9 repelling beads joined by 14 springs

Classical beads a to i move in three dimensions. Each of the springs ab, ah, bc, bg, bi, cd, cf, ch, de, dg, di, ef, fg, gh has the energy r²/2, and each of the 36 pairs of beads adds 1/r, r being their distance. Springs can cross. Enclose the lowest energy E₀.

Bounds are rounded outwards (lower ones down, upper ones up), the best c down, and energies in other dimensions up. Gaps come from the printed bounds.

For any w > 0, 1/r ≥ m(w) − wr²/2 with m = (3/2)w^(1/3), and equality at w = 1/r³. Giving each pair a weight w leaves Σ m(w) plus a quadratic form in the positions, with the matrix Ω = L − L(w), where L is the springs' graph Laplacian and L(w) that of the weights. So Ω ⪰ 0 proves E₀ ≥ Σ m(w).

Equal weights. The degrees are 2, 4, 4, 4, 2, 3, 4, 3, 2, and det(λ − L) = λ(λ − 4)²(λ³ − 9λ² + 24λ − 17)(λ³ − 11λ² + 32λ − 27). Its lowest nonzero root, 1.1206, must cover the eigenvalue 9w of L(w), so w = 0.1245 (rounded down) and E₀ ≥ 26.96.

Paths. There are 14, 15, 6, 1 pairs at graph distances D = 1, 2, 3, 4. Try w = c/D³. By Cauchy–Schwarz a pair's r² is at most D times the sum of r² along a shortest path, so it loads each spring there by c/D², shared equally among such paths. The loads, divided by c, are
ab de: 1 + (7/3)/4 + (13/10)/9 + (5/9)/16 = 1.7625
bc bg cd dg: 1 + (29/12)/4 + (5/4)/9 + (2/9)/16 = 1.7569
bi di: 1 + (7/3)/4 + (7/5)/9 + (1/9)/16 = 1.7458
cf ch fg gh: 1 + (25/12)/4 + (27/20)/9 + (2/9)/16 = 1.6847
ah ef: 1 + (4/3)/4 + (11/10)/9 + (4/9)/16 = 1.4833
Loads up to 1 keep Ω ⪰ 0, so c ≈ 0.5674. The unrounded c gives m ≈ 1.2418, 0.6209, 0.4139, 0.3104 and E₀ ≥ 29.49. Testing Ω directly allows c = 0.6696, for 31.16.

Free weights. E is convex in the Gram matrix of the beads, so its minimum in 8 dimensions is easy to find, and its unrounded distances give the best w, here rounded down.
pairs | D | r | w | m
ab de | 1 | 1.279 | 0.478 | 1.1728
ah ef | 1 | 1.166 | 0.63 | 1.2859
bc bg cd dg | 1 | 1.265 | 0.493 | 1.1850
bi di | 1 | 1.268 | 0.49 | 1.1826
cf ch fg gh | 1 | 1.255 | 0.506 | 1.1953
ac ag ce eg | 2 | 1.984 | 0.127 | 0.7540
ai ei | 2 | 2.498 | 0.0641 | 0.6003
bd | 2 | 1.568 | 0.259 | 0.9561
bf dh | 2 | 2.248 | 0.0879 | 0.6669
bh df | 2 | 1.386 | 0.375 | 1.0817
cg | 2 | 1.077 | 0.8 | 1.3925
ci gi | 2 | 1.908 | 0.143 | 0.7844
fh | 2 | 1.999 | 0.125 | 0.7500
ad be | 3 | 2.755 | 0.0478 | 0.5444
af eh | 3 | 2.992 | 0.0373 | 0.5012
fi hi | 3 | 2.568 | 0.059 | 0.5839
ae | 4 | 3.797 | 0.0182 | 0.3946
Ω has the diagonal 0.471, 1.276, 0.805, 1.276, 0.471, 0.674, 0.805, 0.674, 0.488, and exact elimination finds only the positive pivots 0.471, 0.697, 0.578, 0.913, 0.191, 0.008, 0.008, 0.002. So E₀ ≥ 32.838. Weights of 14 digits (0.01 s) give 32.859447, and with the best of 150 descents in 3D,
32.859447 ≤ E₀ ≤ 32.859448.

Relative to the upper bound, the gap is 18% with equal weights, 10% with paths, 5.2% with the best c and under 0.0001% with free weights. The relaxed optimum spans 3 dimensions (numerically), with Σx² = 10.4, 4.50, 0.580 along its principal axes. The best energies found in 1D (40.2325) and in 2D (33.3986) obey the same bound.